Handy–Bessis bounds for the well x⁸ + 8x⁶ − 0.5x⁴ + 5x²

A particle on the whole line has H = p² + V, with V = x⁸ + 8x⁶ − 0.5x⁴ + 5x² and ħ = 2m = 1. Bound the lowest level, E₀.

Bounds, including derived ones, are rounded outwards (lower ones down, upper ones up). Widths come from the printed numbers.

The lowest state has no node, so μₜ = ∫xᵗψ dx are the moments of a positive measure. For a test function h, (H − E)h = R with
  R = −h″ + (x⁸ + 8x⁶ − 0.5x⁴ + 5x² − E)h.
At E = E₀, ∫Rψ dx = 0. Taking h = xᵗ for even t gives
  μₜ₊₈ + 8μₜ₊₆ − 0.5μₜ₊₄ + 5μₜ₊₂ − Eμₜ − t(t − 1)μₜ₋₂ = 0
With μ₀ = 1, in terms of E, μ₂, μ₄ and μ₆,
  μ₈ = E − 5μ₂ + 0.5μ₄ − 8μ₆
  μ₁₀ = 2 − 8E + 40μ₂ + Eμ₂ − 9μ₄ + 64.5μ₆
  μ₁₂ = −16 + 64.5E − 310.5μ₂ − 8Eμ₂ + 72.25μ₄ + Eμ₄ − 525μ₆
  μ₁₄ = 129 − 525E + 2529μ₂ + 64.5Eμ₂ − 555μ₄ − 8Eμ₄ + 4272.25μ₆ + Eμ₆
  μ₁₆ = −1050 + 4272.25E + E² − 20587.25μ₂ − 530Eμ₂ + 4521.125μ₄ + 65Eμ₄ − 34707μ₆ − 16Eμ₆

Their Hankel matrix must be positive. For instance,
  μ₄μ₈ − μ₆² = Eμ₄ − 5μ₂μ₄ + 0.5μ₄² − 8μ₄μ₆ − μ₆² ≥ 0
  μ₆μ₁₀ − μ₈² = −E² + 10Eμ₂ − Eμ₄ + 2μ₆ + 8Eμ₆ − 25μ₂² + 5μ₂μ₄ − 40μ₂μ₆ + Eμ₂μ₆ − 0.25μ₄² − μ₄μ₆ + 0.5μ₆² ≥ 0
Where that fails, some h has R > 0, which the integral above forbids at E₀. At E = 2.2,
  h = x⁴ − 3x² + 2.7
  h″ = 12x² − 6
  R = x¹² + 5x¹⁰ − 21.8x⁸ + 28.1x⁶ − 18.55x⁴ + 8.1x² + 0.06
R is positive, with minimum 0.060 at x = 0. As h > 0 too, the local energy E + R/h exceeds E, and E₀ > 2.2 (Barta).
At E = 2.82,
  h = x⁶ − 6x⁴ + 12.6x² − 9.14
  h″ = 30x⁴ − 72x² + 25.2
  R = x¹⁴ + 2x¹² − 35.9x¹⁰ + 99.66x⁸ − 112.24x⁶ + 54.49x⁴ − 9.232x² + 0.5748
R is positive, with minimum 0.076 at x ≈ ±0.358. Here h changes sign at x ≈ ±1.38. Kept only where h < 0, so that hR < 0, the test function is a trial state of energy below E, so E₀ < 2.82.
The table has the best bounds found as more moments are used, each with an exactly checked h. Diagonalization guides the search for E. The interval's width is relative to the first excitation energy, E₁ − E₀ ≈ 6.60.

moments up to | largest parity block | E₀ | width | seconds
x⁸ | 3 | ≥ −0.1 | — | 0.02
x¹⁰ | 3 | ≥ −0.1 | — | 0.02
x¹² | 4 | ≥ 2.35 | — | 0.03
x¹⁴ | 4 | [2.35, 2.801] | 0.068 | 0.03
x¹⁶ | 5 | [2.706, 2.801] | 0.014 | 0.03
x²⁰ | 6 | [2.740, 2.795] | 0.0083 | 0.04
x²⁴ | 7 | [2.7548, 2.7576] | 4.2×10⁻⁴ | 0.04
x²⁸ | 8 | [2.75553, 2.75590] | 5.6×10⁻⁵ | 0.05
x³² | 9 | [2.755784, 2.75588] | 1.5×10⁻⁵ | 0.07
x⁴⁰ | 11 | [2.75579654, 2.75579737] | 1.3×10⁻⁷ | 0.1

Any positive factor may multiply both the measure and the test function, which changes the recursion. With moments up to x¹⁴, and factors scaled to the diagonalized state's size:

factor | E₀ | width
exp(−0.7x²) | [2.69, 2.96] | 0.041
exp(−2x²) | [2.54, 2.787] | 0.037
exp(−4x²) | [2.68, 3.4] | 0.11
exp(−x⁴) | [−8.6, 3.4] | 1.8
exp(−2x⁴) | ≤ 3.6 | —
exp(−5x⁴) | ≤ 4.1 | —

With the factor exp(−2x²),
  R = −h″ + 8xh′ + (x⁸ + 8x⁶ − 0.5x⁴ − 11x² + 4 − E)h
  μₜ₊₈ + 8μₜ₊₆ − 0.5μₜ₊₄ − 11μₜ₊₂ + [4(2t + 1) − E]μₜ − t(t − 1)μₜ₋₂ = 0
At E = 2.7,
  h = x⁸ − 4x⁶ + 0.5x⁴ + 6x² + 9.4
  h′ = 8x⁷ − 24x⁵ + 2x³ + 12x
  h″ = 56x⁶ − 120x⁴ + 6x² + 12
  R = x¹⁶ + 4x¹⁴ − 32x¹² + x¹⁰ + 166.45x⁸ − 186.5x⁶ + 65.95x⁴ − 5.6x² + 0.22
R is positive, with minimum 0.082 at x ≈ ±0.232. Also h > 0, so E₀ > 2.7.
At E = 2.8,
  h = x⁶ + 0.1x⁴ − 1.7x² − 2.8
  h′ = 6x⁵ + 0.4x³ − 3.4x
  h″ = 30x⁴ + 1.2x² − 3.4
  R = x¹⁴ + 8.1x¹² − 1.4x¹⁰ − 27.45x⁸ + 26.55x⁶ − 6.58x⁴ + 0.36x² + 0.04
R is positive, with minimum 0.017 at x ≈ ±0.439. Here h changes sign at x ≈ ±1.33, so E₀ < 2.8.

moments up to | E₀ with this factor | width | seconds
x⁸ | ≥ −1.0 | — | 0.02
x¹⁰ | [2.53, 4.8] | 0.34 | 0.02
x¹² | [2.53, 3.08] | 0.083 | 0.03
x¹⁴ | [2.54, 2.787] | 0.037 | 0.02
x¹⁶ | [2.718, 2.787] | 0.010 | 0.03
x²⁰ | [2.7520, 2.7595] | 0.0011 | 0.04
x²⁴ | [2.75547, 2.7564] | 1.4×10⁻⁴ | 0.05
x²⁸ | [2.75571, 2.755822] | 1.7×10⁻⁵ | 0.05
x³² | [2.7557950, 2.755809] | 2.1×10⁻⁶ | 0.08
x⁴⁰ | [2.75579689, 2.75579709] | 3.0×10⁻⁸ | 0.1

Perturbation theory about the oscillator 16x², whose lowest state is exp(−2x²), multiplies that state by 1 + h₁ + h₂ + …, with
  h₁ = (13989x² − 3876x⁴ − 4544x⁶ − 384x⁸)/24576
  h₂ = (2387945700x² + 5467002345x⁴ − 3245601240x⁶ − 1845952080x⁸ + 1810599168x¹⁰ + 960189440x¹² + 128040960x¹⁴ + 5160960x¹⁶)/42278584320
Its partial sums, of the terms as rounded, compare with the best bounds on E₀ as follows.

order | energy term | sum | (sum − nearer bound)/(E₁ − E₀)
0 and 1 | 11721/4096 ≈ 2.86157 | 2.86157 | 0.016
2 | ≈ −0.11296 | 2.74861 | −0.0011
3 | ≈ 0.06790 | 2.81651 | 0.0092
4 | ≈ −0.42653 | 2.38998 | −0.055
5 | ≈ 3.82871 | 6.21869 | 0.52
6 | ≈ −52.45844 | −46.23975 | −7.4

Let E* be the lowest level for odd states. With test functions x exp(−2x²) h,
  R = −h″ + (8x − 2x⁻¹)h′ + (x⁸ + 8x⁶ − 0.5x⁴ − 11x² + 12 − E)h
  μₜ₊₈ + 8μₜ₊₆ − 0.5μₜ₊₄ − 11μₜ₊₂ + [4(2t + 3) − E]μₜ − t(t + 1)μₜ₋₂ = 0
  μ₈ = −12 + E + 11μ₂ + 0.5μ₄ − 8μ₆
  μ₁₀ = 102 − 8E − 116μ₂ + Eμ₂ + 7μ₄ + 64.5μ₆
  μ₁₂ = −822 + 64.5E + 953.5μ₂ − 8Eμ₂ − 99.75μ₄ + Eμ₄ − 509μ₆
At E = 9.3,
  h = x⁸ − 3.1x⁶ + 2.6x² + 6.45
  h′ = 8x⁷ − 18.6x⁵ + 5.2x
  h″ = 56x⁶ − 93x⁴ + 5.2
  R = x¹⁶ + 4.9x¹⁴ − 25.3x¹² − 6.85x¹⁰ + 128.05x⁸ − 178.87x⁶ + 98.375x⁴ − 22.33x² + 1.815
R is positive, with minimum 0.052 at x ≈ ±0.460. Also h > 0, so E* > 9.3.
At E = 9.7,
  h = x⁶ + 4x⁴ − 5.3x² − 10
  h′ = 6x⁵ + 16x³ − 10.6x
  h″ = 30x⁴ + 48x² − 10.6
  R = x¹⁴ + 12x¹² + 26.2x¹⁰ − 65.4x⁸ − 71.05x⁶ + 158.5x⁴ − 66.99x² + 8.8
R is positive, with minimum 0.56 at x ≈ ±0.528. Here h changes sign at x ≈ ±1.36, so E* < 9.7.
Moments up to x⁴⁰ put E* in [9.35546316, 9.35546387], and E* − E₀ in [6.59966607, 6.59966698].